Sum-rule bounds on the polarizability of HOAl

HOAl is linear, in the order H–O–Al along z. It has O–H = 0.96 Å and O–Al = 1.69 Å. Ĥ is the Coulomb Hamiltonian of 8 electrons (14 more are frozen) in 8 orbitals: 6σ² 2π⁴ 7σ² of Hartree–Fock (RHF) in aug-cc-pVDZ, and the 4 virtual combinations spanning their coupled response to an electric field along z. Its rounded integrals define a finite-basis problem, not the continuum one. Energies are in Eh, with totals counted from E(RHF) = −317.418 Eh. The Fock levels are 6σ −0.714 (65% on O), 2π −0.495 (94% on O), 7σ −0.317 (95% on Al), v₁ 0.119, v₂ 0.245 and v₃ 0.309. Percentages are uncertified weights of orbitals on atoms and, below, of vectors in excitations i → a of the RHF determinant (only the largest are listed).

ψ is the lowest of 492 ¹A₁ states (in C₂v). An excited state n, at ω above it, has strength s = |⟨n|Z|ψ⟩|², where Z sums the electrons' coordinates. Bound α_zz = 2Σs/ω in atomic units, from the sums m_k = Σsωᵏ, which are expectation values in ψ, and a sharp floor under ω. Bounds are rounded outwards. Widths are taken from the printed bounds; other table entries, intermediate steps and diagnostics use unrounded values.

Z takes ψ into 491 excited ¹A₁ states, as 52% 7σ → v₁, 26% 2π → v₂ and 15% 6σ → v₃. The lowest (98% 7σ → v₁) has ω ≥ Δ = 0.254. Both ψ and Δ come from an untimed diagonalization, and are then verified. The sums are m₀ = 7.59266, m₁ = 3.06276, m₂ = 1.53097 and m₃ = 0.952282. Putting every ω at Δ gives Unsöld's α_zz ≤ 2m₀/Δ = 15.185/0.254 ≈ 59.8. The mean is a₁ = m₁/m₀ = 0.40338, so by convexity α_zz ≥ 15.185/0.40338 ≈ 37.6. With the variance b₁² = m₂/m₀ − a₁² ≈ 0.03892, the worst case is a 2×2 matrix with elements a₁, b₁ and a* that has one level at Δ. That needs a* = 0.254 + 0.03892/(0.40338 − 0.254) ≈ 0.5145, so α_zz ≤ 15.185/(0.40338 − 0.03892/0.5145) ≈ 46.4. From m₃ the true element is a₂ ≈ 0.7293, and 15.185/(0.40338 − 0.03892/0.7293) ≈ 43.3 is a lower bound again. In general the sums through m_2k fix k Lanczos steps, and α_zz = 2m₀/(a₁ − b₁²/(a₂ − b₂²/…)). As the derivatives of 1/ω alternate in sign, this is too low when cut off after a_k (Gauss), and too high when closed by the a* that puts a pole at Δ (Radau):
k | a_k | b_k | a* | α_zz ≥ | ≤ | width/middle
1 | 0.4034 | 0.1973 | 0.5145 | 37.6 | 46.4 | 21%
2 | 0.7293 | 0.4385 | 1.149 | 43.3 | 45.5 | 5.0%
3 | 1.480 | 0.5844 | 1.288 | 44.86 | 45.30 | 0.98%
4 | 1.979 | 1.001 | 1.705 | 45.12 | 45.26 | 0.31%
5 | 2.642 | 1.357 | 2.218 | 45.196 | 45.247 | 0.11%
6 | 3.044 | 1.443 | 2.773 | 45.227 | 45.245 | 0.040%
7 | 4.053 | 1.645 | 2.366 | 45.2371 | 45.2430 | 0.013%

The 7 steps take 2 ms. At k = 2, Gauss puts the rounded strengths 6.214 at 0.310 and 1.379 at 0.822, and Radau 4.438 at 0.254, 3.073 at 0.591 and 0.082 at 1.436. The uncertified spectrum's main lines are 4.26 at 0.254 (98% 7σ → v₁), 1.54 at 0.487 (86% 2π → v₂) and 0.809 at 0.592 (70% 6σ → v₁). Radau's pole at Δ gives 77% of its bound, and the real level 74% of α_zz. The upper side has 10% of the unrounded slack. The oscillator strengths sum to 2m₁ = 6.13, against 8 active electrons.

For comparison, coupled Hartree–Fock with all electrons and all of aug-cc-pVDZ gives α_zz = 43.9 (uncertified). At a frequency ν < 0.254, 2/ω becomes 1/(ω − ν) + 1/(ω + ν). At k = 7, the ν² coefficient of α_zz lies in [557.1, 558.3], and α_zz(ν) in:
ν | k = 1 | k = 2 | k = 7
0.076 | [39.0, 50.2] | [45.9, 49.1] | [48.752, 48.767]
0.15 | [43.6, 67.2] | [55.6, 64.9] | [64.023, 64.123]
0.23 | [55.7, 220.6] | [92.3, 206.5] | [194.2, 200.0]

Changing O–Al from 1.69 Å, with new orbitals:
O–Al | Δ | m₀ | a₁ | b₁ | α_zz at k = 1 | at k = 7
1.50 Å | 0.239 | 7.233 | 0.4174 | 0.226 | [34.6, 45.2] | [44.1576, 44.1654]
2.00 Å | 0.269 | 8.169 | 0.3747 | 0.162 | [43.6, 50.5] | [49.1826, 49.1911]
2.30 Å | 0.274 | 8.539 | 0.3433 | 0.141 | [49.7, 55.5] | [54.3904, 54.3983]
2.70 Å | 0.198 | 8.596 | 0.3061 | 0.127 | [56.1, 66.3] | [61.488, 61.520]

So α_zz rises at each step from 1.50 Å to 2.70 Å.